17 + 1 unequal charges on the sphere S² with the Coulomb repulsion 1/r

18 classical particles lie on the unit sphere in ℝ³: 17 of kind A with charge q = 1 and 1 of kind B with charge q = 2. A pair at chord distance r has the energy qq′ times 1/r. Enclose the lowest total energy E₀.

Bounds are rounded outwards (lower ones down, upper ones up). Unless stated otherwise, gaps come from the printed bounds.

With t = x·y = 1 − r²/2, two unit charges have f(t) = 1/(2 − 2t)^(1/2). The zonal polynomials of S² are P₁ = t, P₂ = (3t² − 1)/2, P₃ = (5t³ − 3t)/2, P₄ = (35t⁴ − 30t² + 3)/8, … By the addition theorem, Σ_ij z_i z_j P_k(t_ij) ≥ 0 for any weights z.

First take z = q. Then any h = Σ c_k P_k ≤ f with c₁, c₂, … ≥ 0 gives E₀ ≥ [361c₀ − 21h(1)]/2, as Σq = 19 and Σq² = 21. That is the Delsarte–Yudin problem for M = 361/21 ≈ 17.19 equal particles. If their low multipoles vanished, a particle's partners would have Σ t^j = M⟨t^j⟩ − 1, with the uniform average ⟨t^j⟩, that is −1, 4.7302, −1, 2.4381, −1, 1.4558, … The best h of degree m touches f at the nodes t of their Gauss or Radau rule, with weights w, and proves 10.5 Σ w f. The table uses the unrounded t and w.
m | t (w) | f(t) | lower bound
1 | −0.062 (16.19) | 0.6862 | 116.6
2 | −1 (3.99), 0.246 (12.2) | 0.5000, 0.8141 | 125.22
3 | −0.613 (7.88), 0.461 (8.31) | 0.5568, 0.9635 | 130.12
4 | −1 (1.7), −0.364 (7.95), 0.549 (6.54) | 0.5000, 0.6055, 1.054 | 131.81
5 | −0.813 (3.98), −0.151 (6.76), 0.598 (5.45) | 0.5251, 0.6592, 1.115 | 132.513
6 | −1 (0.58), −0.731 (4.02), −0.105 (6.31), 0.604 (5.27) | 0.5000, 0.5374, 0.6727, 1.124 | 132.583

A single h touches f at the same t for all pairs, whatever their charges. Instead give pairs of the kinds a and b their own h_ab = c_ab + Σ G_k[a, b] P_k ≤ f. If the matrices G_k are positive semidefinite, each multipole term T_k = ½ Σ_ij q_i q_j G_k[a_i, a_j] P_k(t_ij) is nonnegative, and E is a constant plus Σ_pairs qq′(f − h_ab) + Σ T_k. A certificate of degree 4, checked in interval arithmetic, is
h_AA = 0.84608 + 0.5736 P₁ + 0.3415 P₂ + 0.1732 P₃ + 0.0592 P₄
h_AB = 0.83317 + 0.5291 P₁ + 0.2861 P₂ + 0.123 P₃ + 0.0328 P₄
The lone B has no pair of its own, and G_k[B, B] = 0.4881, 0.2397, 0.0874, 0.0182. The G_k pass an exact positivity test, with determinants 2.7×10⁻⁵, 4.3×10⁻⁶, 8.7×10⁻⁶, 1.6×10⁻⁶. The constant is qq′c_ab for each pair, less ½q² Σ_k G_k[a, a] for each particle:
E₀ ≥ 136 × 0.84608 + 34 × 0.83317 − 8.5 × 1.1475 − 2 × 0.8334 = 131.97411.

Semidefinite programs give the best certificates. The middle columns are the dual optimum's nearest shell with at least 0.05 partners, as t (partners), and are uncertified.
degree | A around A | A around B | lower bound | seconds
1 | −0.05 (16) | −0.108 (17) | 116.6 | 0.04
2 | 0.262 (12.05) | 0.177 (12.86) | 125.27 | 0.06
4 | 0.574 (6.4) | 0.436 (7.44) | 131.98 | 0.1
5 | 0.627 (5.21) | 0.46 (6.9) | 132.749 | 0.2
7 | 0.636 (4.93) | 0.496 (6.2) | 132.889 | 0.2
12 | 0.641 (4.82) | 0.495 (6.18) | 132.914 | 0.4
20 | 0.641 (4.82) | 0.495 (6.18) | 132.915 | 0.7

The best of 800 numerical descents (point group Cs) has its nearest pairs in these ranges (up to four in a row).
pairs | t (partners) | energy of all such pairs
A around A | 0.71 to 0.51 (4.59), 0.43 (0.12), 0.37 to 0.3 (0.59), 0.18 to 0.17 (0.35) | 107.749
A around B | 0.55 to 0.44 (6), −0.11 (2), −0.22 to −0.23 (3), −0.32 (2) | 25.281
So 132.915 ≤ E₀ ≤ 133.030. Relative to the correlation energy (the 36.97 saved over random positions), the gap is 1.2% with a single h of degree 6, and with matrices 44% at degree 1, 21% at 2, 2.8% at 4, 0.76% at 5, 0.38% at 7, 0.31% at 12 and 0.31% at 20.

From unrounded values, the last gap comes from f − h on AA pairs (47%), T₁₀ (9%), T₄ (9%), T₉ (9%) and other terms, each no larger (26% in all). In the degree-20 certificate, the top eigenvectors of G₁, G₂, …, times the charges, weight a B 1.8, 1.58, 1.31, 0.91, 0.49, −0.7 times as much as an A, against the charge ratio 2.